Two-electron density-matrix bounds for thiozone (S₃) with S1–S2–S3 at 150°, (8e, 7o)

The model geometry is C2v, with these bond lengths in Å: S1–S2, S2–S3 1.93. Angle: S1–S2–S3 118°. From there the angle S1–S2–S3 is set to 150°. H is the Coulomb Hamiltonian of 8 electrons in the 7 natural orbitals of a ¹A₁ CASSCF/cc-pVDZ solution, with 20 inner orbitals (10 a₁, 1 a₂, 2 b₁, 7 b₂) kept full. This finite model is defined by its integrals in double precision, and its lower bounds say nothing about the continuum.

Orbitals (C2v labels; main atomic weights):
1 (b₁): π(S–S); S2 3p 63%, S1/S3 3p 36%
2 (a₁): σ(S–S); S2 3p 47%, S1/S3 3p 36%
3 (b₂): σ(S–S); S1/S3 3p 66%, S2 3p 29%
4 (a₂): nonbonding π; S1/S3 3p 98%
5 (b₁): π*(S–S); S1/S3 3p 63%, S2 3p 36%
6 (a₁): σ*(S–S); S1/S3 3p 58%, S2 3p 19%
7 (b₂): σ*(S–S); S1/S3 3p 36%, S2 3p 32%, non-valence 23%

The determinant Φ with occupations |2222000⟩ lies at −1192.4900 hartree. E is H's lowest singlet eigenvalue, in millihartree (mEh) from there, and −E will be called the correlation energy. How closely does each positivity condition bound E, and what does it forbid?

Energy bounds are rounded outwards (lower ones down, upper ones up). The gaps and percentages that follow come from the printed numbers, and are rounded down where marked ≥.

⟨H⟩ is linear in the one- and two-electron density matrices (the moments), so its minimum under conditions that every state obeys is a lower bound, here certified in interval arithmetic. The minimizing moments are called the optimum. With annihilators a, occupations n = a†a and their total N, ⟨B†B⟩ ≥ 0 for any linear combination B of monomials aa (D), a†a† (Q) or a†a (G). For aaa (T1) or a†aa (T2), the three-electron terms cancel in ⟨B†B + BB†⟩ ≥ 0. The moments are spin-invariant, and obey the sum rules ⟨X(N − 8)⟩ = ⟨XS_z⟩ = 0 for X = 1 or a†a. So the 8 electrons form 10 singlet and 18 triplet pairs, and the 6 holes 6 and 9. The 197 distinct moments fill blocks of these sizes.
operators | A₁ | A₂ | B₁ | B₂
D, Q, spin 0 | 10 | 6 | 6 | 6
D, Q, spin 1 | 3 | 6 | 6 | 6
G, spin 0 | 13 | 12 | 12 | 12
G, spin 1 | 13 | 12 | 12 | 12
T1, spin 1/2 | 28 | 28 | 28 | 28
T1, spin 3/2 | 8 | 11 | 8 | 8
T2, spin 1/2 | 86 | 85 | 86 | 86
T2, spin 3/2 | 36 | 39 | 36 | 36

H couples Φ by V = 104 mEh to a function with occupations |2220200⟩ that lies Δ = 308 above it, so those two alone reach about Δ/2 − √(V² + Δ²/4) = −32. Full CI (136 ¹A₁ functions) gives a state Ψ with the leading weights |2222000⟩ 0.885, |2220200⟩ 0.049, |2211110⟩ 0.020, |1122110⟩ 0.0077, |0222200⟩ 0.0064, |2022020⟩ 0.0059 and occupations 1.969, 1.969, 1.952, 1.871, 0.158, 0.063, 0.018. Ψ proves E ≤ −95.311 and is numerically exact, so a lower bound's gap to that is its own slack. Among cheaper upper bounds, CISD (28 functions) gives −86.8, CISDT (69 functions) gives −91.2 and CISDTQ (117 functions) gives −95.208.

In the ladder, Pauli caps each spin orbital at one electron. An eigenvalue is the least value of a condition's mean square over B with coefficients of norm 1, and the last column has those below −10⁻⁵ of the next two conditions, at each optimum.
conditions | E ≥ | gap | gap over −E | seconds | eigenvalues
D | −2993 | 2897.689 | 3040% | 0.02 | Q −3.0, G −12
D+Pauli | −2494 | 2398.689 | 2517% | 0.02 | Q −1.0, G −6.0
DQ | −374 | 278.689 | 292% | 0.02 | G −0.64, T1 −0.29
DG | −116.1 | 20.789 | 22% | 0.04 | Q −0.089, T1 −0.085
DQG | −104.86 | 9.549 | 10% | 0.05 | T1 −0.0087, T2 −0.014
DQG+T1 | −100.17 | 4.859 | 5.1% | 0.09 | T2 −0.0059
DQG+T2 | −96.089 | 0.778 | 0.82% | 0.4 | –
DQG+T1+T2 | −96.089 | 0.778 | 0.82% | 0.5 | –

D alone lets orbital 3 [σ(S–S)] hold 3.92 electrons, and Pauli closes 17% of the D gap.

The D+Pauli optimum violates Q, for example on orbital 4 [nonbonding π]. For B = a†₄↑a†₄↓, B†B = (1−n₄↑)(1−n₄↓) = 1 − n₄↑ − n₄↓ + n₄↑n₄↓ has the mean 0.052 in Ψ, but −0.983 in that optimum. In all, Q closes 88% of the D+Pauli gap. Imposing this inequality alone gives E ≥ −2465, or 1.4% of the gain from Q.

The DQ optimum violates G, for example on orbitals 5 [π*(S–S)] and 7 [σ*(S–S)]. For B = a†₅↑a₇↓, B†B = (1−n₅↑)n₇↓ = n₇↓ − n₅↑n₇↓ has the mean 0.006 in Ψ, but −0.048 in that optimum. In all, G closes 97% of the DQ gap. Imposing this inequality alone gains next to nothing. All of G on these 2 orbitals gives E ≥ −372, or 0.7% of the gain from G.

The DG optimum violates Q, for example on orbitals 1 [π(S–S)], 4 [nonbonding π] and 5 [π*(S–S)]. Take B₁ = a†₅↑a†₅↓, B₂ = a†₄↑a†₄↓ and B₃ = a†₁↑a†₁↓.
rounded mean of | Ψ | DG
B₁†B₁ = (1−n₅↑)(1−n₅↓) = 1 − n₅↑ − n₅↓ + n₅↑n₅↓ | 0.904 | 0.874
B₂†B₂ = (1−n₄↑)(1−n₄↓) = 1 − n₄↑ − n₄↓ + n₄↑n₄↓ | 0.052 | 0.056
B₃†B₃ = (1−n₁↑)(1−n₁↓) = 1 − n₁↑ − n₁↓ + n₁↑n₁↓ | 0.007 | 0.017
B₁†B₂ = a₅↓a₅↑a†₄↑a†₄↓ = a†₄↑a†₄↓a₅↓a₅↑ | −0.214 | −0.241
B₁†B₃ = a₅↓a₅↑a†₁↑a†₁↓ = a†₁↑a†₁↓a₅↓a₅↑ | −0.078 | −0.136
B₂†B₃ = a₄↓a₄↑a†₁↑a†₁↓ = a†₁↑a†₁↓a₄↓a₄↑ | 0.018 | −0.032
For B = B₁ + 2B₂ + 2B₃, the last column gives ⟨B†B⟩ = 0.874 + 4×0.056 + 4×0.017 − 4×0.241 − 4×0.136 − 8×0.032 = −0.598, against 0.116 in Ψ. In all, Q closes 54% of the DG gap. Imposing this 3×3 block alone gives E ≥ −113.73, or 21% of the gain from Q. All of Q on these 3 orbitals gives E ≥ −112.36, or 33% of that gain.

The DQG optimum violates T1, for example on orbitals 3 [σ(S–S)] and 6, 7 [σ*(S–S)]. For B = a₇↑a₆↑a₃↑ (braces are anticommutators), {B†, B} = n₃↑n₆↑n₇↑ + (1−n₃↑)(1−n₆↑)(1−n₇↑) = 1 − n₃↑ − n₆↑ − n₇↑ + n₃↑n₆↑ + n₃↑n₇↑ + n₆↑n₇↑ has the rounded mean 0.000 in Ψ, but −0.002 in that optimum. In all, T1 closes 49% of the DQG gap. Imposing this inequality alone gives E ≥ −104.61, or 5.3% of the gain from T1. All of T1 on these 3 orbitals gives E ≥ −104.61, or 5.3% of that gain.

The DQG optimum violates T2, for example on orbitals 1 [π(S–S)], 4 [nonbonding π] and 5 [π*(S–S)]. Take B₁ = a†₅↓a₄↑a₁↑ and B₂ = a†₄↓a₅↑a₁↑.
rounded mean of | Ψ | DQG
{B₁†, B₁} = n₁↑n₄↑(1−n₅↓) + (1−n₁↑)(1−n₄↑)n₅↓ = n₅↓ + n₁↑n₄↑ − n₁↑n₅↓ − n₄↑n₅↓ | 0.9037 | 0.9093
{B₂†, B₂} = n₁↑(1−n₄↓)n₅↑ + (1−n₁↑)n₄↓(1−n₅↑) | 0.0533 | 0.0534
{B₁†, B₂} = −[n₁↑ + (1−n₁↑)]a†₄↑a†₄↓a₅↓a₅↑ = −a†₄↑a†₄↓a₅↓a₅↑ | 0.2141 | 0.2251
In the last column the cross term's size exceeds the Cauchy–Schwarz limit √(0.9093×0.0534) = 0.2204. For B = B₁ − 4B₂, ⟨B†B + BB†⟩ = 0.9093 + 16×0.0534 − 8×0.2251 = −0.0371, against 0.0437 in Ψ. In all, T2 closes 92% of the DQG gap. Imposing this 2×2 block alone gives E ≥ −104.82, or 0.5% of the gain from T2. All of T2 on these 3 orbitals gives E ≥ −104.67, or 2.2% of that gain.

The DQG+T1 optimum violates T2, for example on orbitals 1 [π(S–S)] and 5 [π*(S–S)]. Take B₁ = a†₅↓a₅↑a₁↑ and B₂ = a†₁↓a₅↑a₁↑.
rounded mean of | Ψ | DQG+T1
{B₁†, B₁} = n₁↑n₅↑(1−n₅↓) + (1−n₁↑)(1−n₅↑)n₅↓ = n₅↓ + n₁↑n₅↑ − n₁↑n₅↓ − n₅↑n₅↓ | 0.0113 | 0.0099
{B₂†, B₂} = n₁↑(1−n₁↓)n₅↑ + (1−n₁↑)n₁↓(1−n₅↑) | 0.0025 | 0.0011
{B₁†, B₂} = −[n₁↑n₅↑ − (1−n₁↑)(1−n₅↑)]a†₁↓a₅↓ = (1 − n₁↑ − n₅↑)a†₁↓a₅↓ | 0.0035 | 0.0042
In the last column the cross term's size exceeds the Cauchy–Schwarz limit √(0.0099×0.0011) = 0.0033. For B = B₁ − 2B₂, ⟨B†B + BB†⟩ = 0.0099 + 4×0.0011 − 4×0.0042 = −0.0025, against 0.0073 in Ψ. In all, T2 closes 84% of the DQG+T1 gap. Imposing this 2×2 block alone gains next to nothing. All of T2 on these 2 orbitals gains next to nothing.

The optima's moments, here and above, are uncertified. In this selection, n with no arrow counts both spins, and S is an orbital's spin.
rounded mean of | Ψ | DQG+T1+T2 | DQG+T1 | DQG | DQ
n₁ | 1.969 | 1.968 | 1.963 | 1.958 | 1.816
n₂ | 1.969 | 1.967 | 1.965 | 1.961 | 1.826
n₃ | 1.952 | 1.950 | 1.947 | 1.947 | 1.659
n₄ | 1.871 | 1.870 | 1.862 | 1.860 | 1.586
n₅ | 0.158 | 0.160 | 0.168 | 0.167 | 0.421
n₆ | 0.063 | 0.066 | 0.076 | 0.082 | 0.522
n₇ | 0.018 | 0.019 | 0.019 | 0.024 | 0.170
a†₅↑a†₅↓a₄↓a₄↑ | −0.214 | −0.213 | −0.219 | −0.225 | −0.341
a†₆↑a†₆↓a₂↓a₂↑ | −0.078 | −0.081 | −0.092 | −0.101 | −0.077
a†₅↑a†₅↓a₁↓a₁↑ | −0.078 | −0.078 | −0.093 | −0.093 | −0.242
S₄·S₅ | −0.015 | −0.015 | −0.015 | −0.014 | 0.076
S₃·S₆ | −0.014 | −0.014 | −0.019 | −0.017 | −0.005

So −96.089 ≤ E ≤ −95.311. CISD provably holds at least 86.8/104.86 ≥ 82.7% of the correlation energy by DQG, and 86.8/96.089 ≥ 90.3% by DQG+T1+T2.